The transverse-field Ising model on a triangulated polyhedron with 16 vertices, at Γ = 1

With Pauli matrices on 16 sites, H = C − Γ Σ Xᵢ and C = Σ J ZᵢZⱼ over 42 bonds:
J = 2 on 1–2, 1–3, 1–4, 1–5, 2–5, 3–4, 12–14, 12–16, 13–14, 13–15, 14–15, 14–16
J = 1 on the path 6–7–…–13, 2–3, 2–8, 3–8, 3–10, 4–5, 4–11, 5–7, 5–11, 6–11, 7–13, 8–15, 8–16, 10–16, 11–13, 15–16
J = −1 on 2–7, 3–9, 4–10, 5–6, 6–13, 7–15, 9–16, 10–12
Bound the lowest energy E₀.

Bounds are rounded outwards (lower ones down, upper ones up), and the values g(b) are rounded down before they are summed. Errors come from the printed bounds.

C is least, −30, in 8 configurations, such as {4,5,6,8,10,12,13} down, which frustrates 1–2, 1–3, 2–3, 4–5, 12–13, 14–15, 14–16, 15–16. So −30 − 16×1 = −46 ≤ E₀ ≤ −30. Give each site half of its bonds' energy, of size at most ½Σ|J|. Xᵢ anticommutes with that, so E₀ ≥ −2×√(1² + 2²) − 4×√(1² + 3²) − 4×√(1² + 3.5²) − 6×√(1² + 4²) ≥ −56.421. That ignores frustration. Sharing out only 0.2C, and bounding the rest by C's minimum, E₀ ≥ −0.8×30 − 2×√(1² + 0.4²) − 4×√(1² + 0.6²) − 4×√(1² + 0.7²) − 6×√(1² + 0.8²) ≥ −43.386.

No off-diagonal element is positive, so E₀ ≥ min Hψ/ψ over configurations, for any ψ > 0 (Barta). Take ψ = r^(C/2) with r = 0.767. If flipping site i raises C by 2bᵢ, then Hψ/ψ = Σ g(bᵢ) with g(b) = −b/2 − 0.767ᵇ, which is at least −4.12 at b = 8, −3.657 at 7, −3.204 at 6, −2.766 at 5, −2.347 at 4, −1.952 at 3, −1.589 at 2, −1.267 at 1, −1 at 0, −0.804 at −1, −0.7 at −2, −0.717 at −3, −0.89 at −4, −1.268 at −5, −1.912 at −6, −2.904 at −7, −4.35 at −8. The worst configuration at 8 of the 33 values of C:
C | configurations | down spins of the worst | Hψ/ψ
−30 | 8 | {4,5,6,8,10,12,13} | 6g(6) + 2g(5) + 2g(4) + 2g(2) + 2g(1) + 2g(0) ≥ −37.162
−28 | 16 | {1,5,6,8,10,12,13} | 3g(6) + 2g(5) + 6g(4) + 2g(2) + g(1) + g(0) + g(−1) ≥ −35.475
−26 | 56 | {1,2,4,7,8,10,11,12,14,15} | 4g(8) + 4g(4) + 4g(1) + 4g(0) ≥ −34.936
−8 | 4360 | {5,6,8,10,12} | g(8) + g(7) + g(6) + 3g(4) + 3g(2) + g(1) + g(−2) + g(−3) + 2g(−4) + g(−5) + g(−6) ≥ −30.433
2 | 6104 | {3,5,6,8,9} | g(8) + g(6) + g(4) + g(3) + 3g(2) + g(1) + 2g(0) + g(−2) + g(−3) + g(−5) + g(−6) + 2g(−8) ≥ −32.954
14 | 1328 | {1,3,6,9} | 2g(4) + g(3) + 2g(2) + g(1) + 2g(0) + g(−2) + 2g(−4) + 2g(−5) + 3g(−8) ≥ −31.157
22 | 366 | {6,8,10} | g(6) + g(4) + 2g(2) + g(0) + 3g(−2) + 2g(−3) + 2g(−7) + 4g(−8) ≥ −36.471
38 | 18 | {6,9} | 4g(0) + 2g(−4) + 4g(−5) + 6g(−8) ≥ −36.952
The other 25 values of C give at least −36.27, so Barta's bound is E₀ ≥ −37.162.

The eigenvector certifies −34.15041 ≤ E₀ ≤ −34.15040. It has mean X ≈ 0.38, and weight ≈ 0.65 on the 8 minima of C. Optimized Barta and Rayleigh bounds, with sizes counted after symmetry, and errors from that upper end relative to the 4.1504 that it gains below −30:
  log ψ ∝ C (1 parameter, 0.1 s): −37.149 (72%) and −32.948 (29%)
  a weight per bond (12 parameters, 0.5 s): −34.678 (13%) and −33.904 (5.9%)
  + ZᵢZⱼ at distance 2 (30 parameters, 0.7 s): −34.367 (5.2%) and −34.080 (1.7%)
  + all ZᵢZⱼ (39 parameters, 0.4 s): −34.350 (4.8%) and −34.089 (1.5%)
  + any function of each bᵢ (62 parameters, 10 s): −34.167 (0.40%) and −34.1442 (0.15%)
Minimizing ⟨H⟩ subject only to ⟨O†O⟩ ≥ 0 needs no enumeration. It gives −36.273 (51%; 123 moments) with O spanned by 1 and single Paulis and −35.166 (24%; 449 moments, 0.2 s) with bond ZZ too.

The two simple lower bounds at other fields, each retuned, with wC shared out among the sites and the rest bounded by C's minimum:
Γ | w | anticommutation ≥ | r | Barta ≥ | E₀ ≤
0.25 | 0.05 | −33.35 | 0.637 | −31.26 | −30.64
3 | 0.6 | −70.16 | 0.8744 | −60.46 | −54.37
10 | 1 | −169.16 | 0.9536 | −164.69 | −161.87